Contact forces on a line: energy bounds for AAB, ABB and AABB with masses 1 : 2

Particles on a continuous line, at zero total momentum, have H = Σpᵢ²/2mᵢ − Σgᵢⱼ δ(xᵢ − xⱼ), with ħ = 1, masses m_A = 1 and m_B = 2, and couplings g_AA = 0, g_AB = 4 and g_BB = −1. Like particles are bosons. Bound the bottom E of the spectrum of AAB, ABB and AABB, and test its stability.

Bounds given as decimals are rounded outwards (lower ones down, upper ones up), and decimal values of ε down. Percentages come from the printed numbers.

Pairs. If the kinetic energy is shared out as Σaᵢⱼpᵢⱼ², with pᵢⱼ conjugate to xᵢ − xⱼ, each attractive pair contributes at least −g²/4a. With μ the reduced mass, the naive a = 1/[2μ(N − 1)], for N particles, drops the pairs' overall motion, and Hall and Post's a = (mᵢ + mⱼ)/(2μΣm) does not. Their optimized version also mixes spectators' momenta into each pᵢⱼ (particles are numbered alphabetically). Percentages are gaps to the best upper bound, relative to its size.
For AAB, the attractive pairs AB get a = 3/8 and E ≥ 2 × (−32/3) = −64/3 (97%), or a = 9/16 and E ≥ 2 × (−64/9) = −128/9 (31%). With p₁₃ = (p₁ − p₃)/2 − (21/64)p₂, the shares can be a = 0.7281, rounded down, and E ≥ −10.99 (1.6%).
For ABB, the attractive pairs AB get a = 3/8 and E ≥ 2 × (−32/3) = −64/3 (117%), or a = 9/20 and E ≥ 2 × (−80/9) = −160/9 (80%). With p₁₂ = (p₁ − p₂)/2 + (2/17)p₃, the shares can be a = 0.65414, rounded down, and E ≥ −12.230 (24%).
For AABB, the attractive pairs AB get a = 1/4 and E ≥ 4 × (−16) = −64 (166%), or a = 3/8 and E ≥ 4 × (−32/3) = −128/3 (77%). With p₁₃ = (p₁ − p₃)/2 − (51/280)p₂ − (1/56)p₄, the shares can be a = 0.53692, rounded down, and E ≥ −29.80 (24%).

Orderings. Cut space into the orderings of the particles, and split each contact's g into shares y and y′ for the two orderings that meet there. In one ordering, give the particles numbers u that step up by y from left to right. Completing the squares |∂ᵢΨ + 2mᵢuᵢΨ|², with Σmu shifted to 0, absorbs those shares and leaves the energy ε = −2[Σmu² − (Σmu)²/Σm], so E ≥ min ε. One choice is y = g/2. Another is Barta's, 2mᵢuᵢ = −∂ᵢ ln ψ for ψ = exp(−Σκᵢⱼ|xᵢ − xⱼ|) with κ = μg, and then ε is ψ's local energy. Mirror images are counted together.
For AAB, κ = 0 (AA) and 8/3 (AB).
ordering | ε for y = g/2 | 2mu from ψ | its ε
AAB | −8 | −8/3, −8/3, 16/3 | −128/9
ABA | −16 | −8/3, 0, 8/3 | −64/9
Halving is limited by ABA, where u = (0, 2, 4) and E ≥ −2[24 − 8²/4] = −16 (48%). Barta's choice is limited by AAB, and gives E ≥ −128/9 (31%).
For ABB, κ = 8/3 (AB) and −1 (BB).
ordering | ε for y = g/2 | 2mu from ψ | its ε
ABB | −27/5 | −16/3, 11/3, 5/3 | −329/18
BAB | −32 | −5/3, 0, 5/3 | −25/18
Halving is limited by BAB, where u = (0, 2, 4) and E ≥ −2[36 − 10²/5] = −32 (225%). Barta's choice is limited by ABB, and gives E ≥ −329/18 (86%).
For AABB, κ = 0 (AA), 8/3 (AB) and −1 (BB).
ordering | ε for y = g/2 | 2mu from ψ | its ε
AABB | −26/3 | −16/3, −16/3, 19/3, 13/3 | −259/6
ABAB | −176/3 | −16/3, 1, 0, 13/3 | −115/6
ABBA | −51/4 | −16/3, 1, −1, 16/3 | −521/18
BAAB | −32 | −13/3, 0, 0, 13/3 | −169/18
Halving is limited by ABAB, where u = (0, 2, 4, 6) and E ≥ −2[96 − 20²/6] = −176/3 (144%). Barta's choice is limited by AABB, and gives E ≥ −259/6 (79%).

Best shares. Maximizing min ε, with y + y′ ≥ g at each contact, is a convex problem, whose solution is rounded here. The last column compares its multipliers with the orderings' probabilities in the best one-term trial state, each rounded so that they add up to 1. For AAB:
ordering | y | ε | probability
AAB | 0, 2.34 | −10.96 | 0.586 / 0.532
ABA | 1.66, 1.66 | −11.03 | 0.414 / 0.468
So E ≥ −11.03, and with six decimals in y, E ≥ −10.99 (1.6%, 0.05 s).
For ABB:
ordering | y | ε | probability
ABB | 2.82, −0.5 | −11.068 | 0.696 / 0.552
BAB | 1.18, 1.18 | −11.140 | 0.304 / 0.448
So E ≥ −11.140, and with six decimals in y, E ≥ −11.090 (13%, 0.01 s).
For AABB:
ordering | y | ε | probability
AABB | 0, 3.28, −0.5 | −24.99 | 0.299 / 0.225
ABAB | 2.23, 0.72, 1.28 | −24.92 | 0.348 / 0.387
ABBA | 2.72, −0.5, 2.72 | −24.91 | 0.223 / 0.205
BAAB | 1.77, 0, 1.77 | −25.07 | 0.130 / 0.183
So E ≥ −25.07, and with six decimals in y, E ≥ −24.96 (3.7%, 0.02 s).

Upper bounds. The state exp(−Σ c × gap between neighbours) is continuous if each rate c depends only on the two groups that the gap separates, and an ordering then has weight Π1/c, as does its mirror image.
For AAB, ψ has c = 8/3 (A|AB) and 16/3 (B|AA), and the weighted mean of its ε gives E ≤ −32/3. Rates (2.9, 5.1) give −10.78, and a sum of six such terms gives −10.82 (0.2 s).
For ABB, ψ has c = 16/3 (A|BB) and 5/3 (B|AB), and the weighted mean of its ε gives E ≤ −205/26. Rates (4.7, 2.9) give −9.575, and a sum of six such terms gives −9.853 (0.5 s).
For AABB, ψ has c = 16/3 (A|ABB), 13/3 (B|AAB), 32/3 (AA|BB) and 13/3 (AB|AB), and the weighted mean of its ε gives E ≤ −22.34. Rates (5.1, 5.4, 9.6, 5.6) give −23.69, and a sum of six such terms gives −24.06 (3.1 s).

Result. The same method bounds the fragments, whose energies are the break-up thresholds. For AAB, −10.99 ≤ E ≤ −10.82. The thresholds obey E(AB) ≥ −16/3 and E(AA) ≥ 0, so AAB is stable by at least 5.4. For ABB, −11.090 ≤ E ≤ −9.853. The thresholds obey E(AB) ≥ −16/3 and E(BB) ≥ 0, so ABB is stable by at least 4.5. For AABB, −24.96 ≤ E ≤ −24.06. The thresholds obey E(ABB) ≥ −11.09, E(AAB) ≥ −10.99, E(AB) + E(AB) ≥ −10.67 and E(BB) + E(AA) ≥ 0, so AABB is stable by at least 12.